Ground-state bootstrap of a double well coupled to a harmonic mode

On the whole of ℝ², with ħ = 1, H = ½(p_x² + p_y²) + V and
  V = (x² − 1)² + (y − x/2)².
Bound the ground energy E₀ on both sides.

Bounds, including derived ones, are rounded outwards (lower ones down, upper ones up). Widths and growth factors come from the printed numbers, and keep two significant digits.

Expanded, V = x⁴ − 1.75x² − xy + y² + 1. The ground state is invariant under (x, y) → (−x, −y). The partial derivatives of V are
  V_x = 4x³ − 3.5x − y
  V_y = −x + 2y
Stationarity, ⟨[H, O]⟩ = 0, gives
  O = xp_x: ⟨p_x²⟩ = 4⟨x⁴⟩ − 3.5⟨x²⟩ − ⟨xy⟩
  O = yp_y: ⟨p_y²⟩ = −⟨xy⟩ + 2⟨y²⟩
  O = xp_y − yp_x: −4⟨x³y⟩ − ⟨x²⟩ + 5.5⟨xy⟩ + ⟨y²⟩ = 0
So E₀ = ⟨ε⟩, with ε = 3x⁴ − 3.5x² − 2xy + 2y² + 1.

Every state has ⟨O†O⟩ ≥ 0, and the ground state also has ⟨O†[H, O]⟩ ≥ 0, as O cannot lower its energy. For O = ∂_x + W, with a polynomial W, these are ⟨P⟩ ≥ 0 and ⟨N⟩ ≥ 0, where
  P = xV_x + W² − W_x, N = ½V_xx − 2WV_x + 0.5|∇W|², and likewise in the other variables.

From below:
  O = ∂_x + 0.7x − 0.5y: P₁ = 4x⁴ − 3.01x² − 1.7xy + 0.25y² − 0.7
  O = ∂_y − 0.5x + 1.3y: P₂ = 0.25x² − 2.3xy + 3.69y² − 1.3
  ε − 0.5P₁ − 0.5P₂ = x⁴ − 2.12x² + 0.03y² + 2
This equals 0.85 + 0.03y² + vᵀGv, where the positive pivots of G's Gaussian elimination show that it is a sum of squares:
  v = (x², 1), G = [1, −1.06; −1.06, 1.15], pivots ≈ 1.0, 0.026
Hence E₀ ≥ 0.85.

From below:
  O = ∂_x − 0.349x − 0.402y + 0.901x³: P₃ = 0.811801x⁶ + 3.371102x⁴ − 0.724404x³y − 6.081199x² − 0.719404xy + 0.161604y² + 0.349
  O = ∂_x − 0.35x − 0.399y + 0.901x³: N₄ = −7.208x⁶ + 12.7601045x⁴ + 4.994x³y + 2.60395x² − 3.493xy − 0.798y² − 1.6091495
  O = ∂_y − 0.617x + 1.35y + 0.09x³: P₅ = 0.0081x⁶ − 0.11106x⁴ + 0.243x³y + 0.380689x² − 2.6659xy + 3.8225y² − 1.35
  O = ∂_y − 0.612x + 1.35y + 0.089x³: N₆ = 0.2136445x⁴ − 0.356x³y − 1.387404x² + 5.148xy − 5.4y² + 2.098522
  ε − 0.63P₃ − 0.0724N₄ − 0.545P₅ − 0.0297N₆ = 0.00601007x⁶ + 0.00655663255x⁴ − 0.02705288x³y − 0.0236402162x² + 0.00613762xy + 0.03308218y² + 1.5700563204
This equals 1.553 + Σ vᵀGv:
  v = (x², 1), G = [0.01035663255, −0.0124701081; −0.0124701081, 0.0170563204], pivots ≈ 0.010, 0.0020
  v = (x³, y, x), G = [0.00601007, −0.01352644, −0.0019; −0.01352644, 0.03308218, 0.00306881; −0.0019, 0.00306881, 0.0013], pivots ≈ 0.0060, 0.0026, 1.5×10⁻⁴
Hence E₀ ≥ 1.553.

From above:
  O = ∂_x + 2.18x − 0.163y + 0.027x³: N₇ = −0.216x⁶ − 17.2477195x⁴ + 1.358x³y + 21.43658x² + 3.219xy − 0.326y² + 0.6394845
  O = ∂_y − 1.09x + 1.4y + 0.342x³: P₈ = 0.116964x⁶ − 0.74556x⁴ + 0.9576x³y + 1.1881x² − 4.052xy + 3.96y² − 1.4
  O = ∂_y − 0.122x + 1.4y − 0.02x³: N₉ = −0.0382x⁴ + 0.08x³y − 0.23668x² + 3.288xy − 5.6y² + 1.987442
  −ε − 0.18N₇ − 0.001P₈ − 0.44N₉ = 0.038763036x⁶ + 0.12214307x⁴ − 0.2805976x³y − 0.2556333x² − 0.022088xy + 0.51872y² − 1.98818169
This equals −2.14 + Σ vᵀGv:
  v = (x², 1), G = [0.11814307, −0.12881665; −0.12881665, 0.15181831], pivots ≈ 0.12, 0.011
  v = (x³, y, x), G = [0.038763036, −0.1402988, 0.002; −0.1402988, 0.51872, −0.011044; 0.002, −0.011044, 0.002], pivots ≈ 0.039, 0.011, 5.7×10⁻⁴
Hence E₀ ≤ 2.14.

Give weight 1 to x and weight 2 to y and each momentum. Both conditions, for all O up to a total weight, and stationarity, for products of two such O, form a semidefinite program in the moments. Its least and greatest ⟨H⟩ bound E₀, and its duals are checked exactly. The width between the bounds is relative to the zero-point energy, E₀ − min V ≈ 1.63.

constraints | free moments | lower | upper | width | seconds
⟨V⟩ with position moments only | 4 | 0 | none | — | 0.01
weight 2, without ⟨O†[H, O]⟩ ≥ 0 | 4 | 0.89 | none | — | 0.02
weight 2 (6 operators) | 4 | 0.89 | 1.84 | 0.58 | 0.03
weight 3 (10 operators) | 8 | 1.589 | 1.84 | 0.15 | 0.05
weight 4 (20 operators) | 13 | 1.62852 | 1.62969 | 7.2×10⁻⁴ | 0.1
weight 5 (30 operators) | 22 | 1.6287880 | 1.6287988 | 6.6×10⁻⁶ | 0.2
weight 6 (50 operators) | 29 | 1.62879214 | 1.62879215 | 6.1×10⁻⁹ | 0.7

Trial states give E₀ ≤ 1.714 (Hartree product) and E₀ ≤ 1.62879215 (44 oscillator states a variable). The bootstrap's upper bound passes the first at weight 4.

With constraints left out at weight 4, each bound's distance from the opposite end of the best interval, [1.62879214, 1.62879215], grows by the factor in brackets:

restriction | lower | upper
momenta appear in no product | 1.577 (×190) | 1.84 (×240)
no product of two momenta | 1.6274 (×5.1) | 1.713 (×94)
⟨O†O⟩ only without momenta | 1.22 (×1500) | 1.77 (×160)
⟨O†[H, O]⟩ ≥ 0 only to weight 3, stationarity kept | 1.589 (×150) | 1.84 (×240)
no O of weight 4 acts on y | 1.6273 (×5.5) | 1.709 (×89)

The same constraints bound other means. The further columns are uncertified.

mean of | certified at weight 4 | a loose optimum at weight 2, without ⟨O†[H, O]⟩ ≥ 0 | Hartree product state
x² | [0.5707, 0.5734] | 1.050 | 0.51
y² | [0.42918, 0.42991] | 0.53 | 0.35
xy | [0.1829, 0.1844] | 0.40 | 0 within 10⁻⁴
x⁴ | [0.7112, 0.7149] | 1.102 | 0.60
p_x² | [0.6645, 0.6688] | 0.33 | 0.61

The loose optimum has ⟨x⁴⟩/⟨x²⟩² = 1.00, as if |x| took a single value, while the true ratio is in [2.163, 2.195]. The covariance of x and y is in [0.1829, 0.1844], so they are correlated. The variance of x is at least 0.57, so the dipole sum rule makes its polarizability at least 4 × 0.57² ≥ 1.299.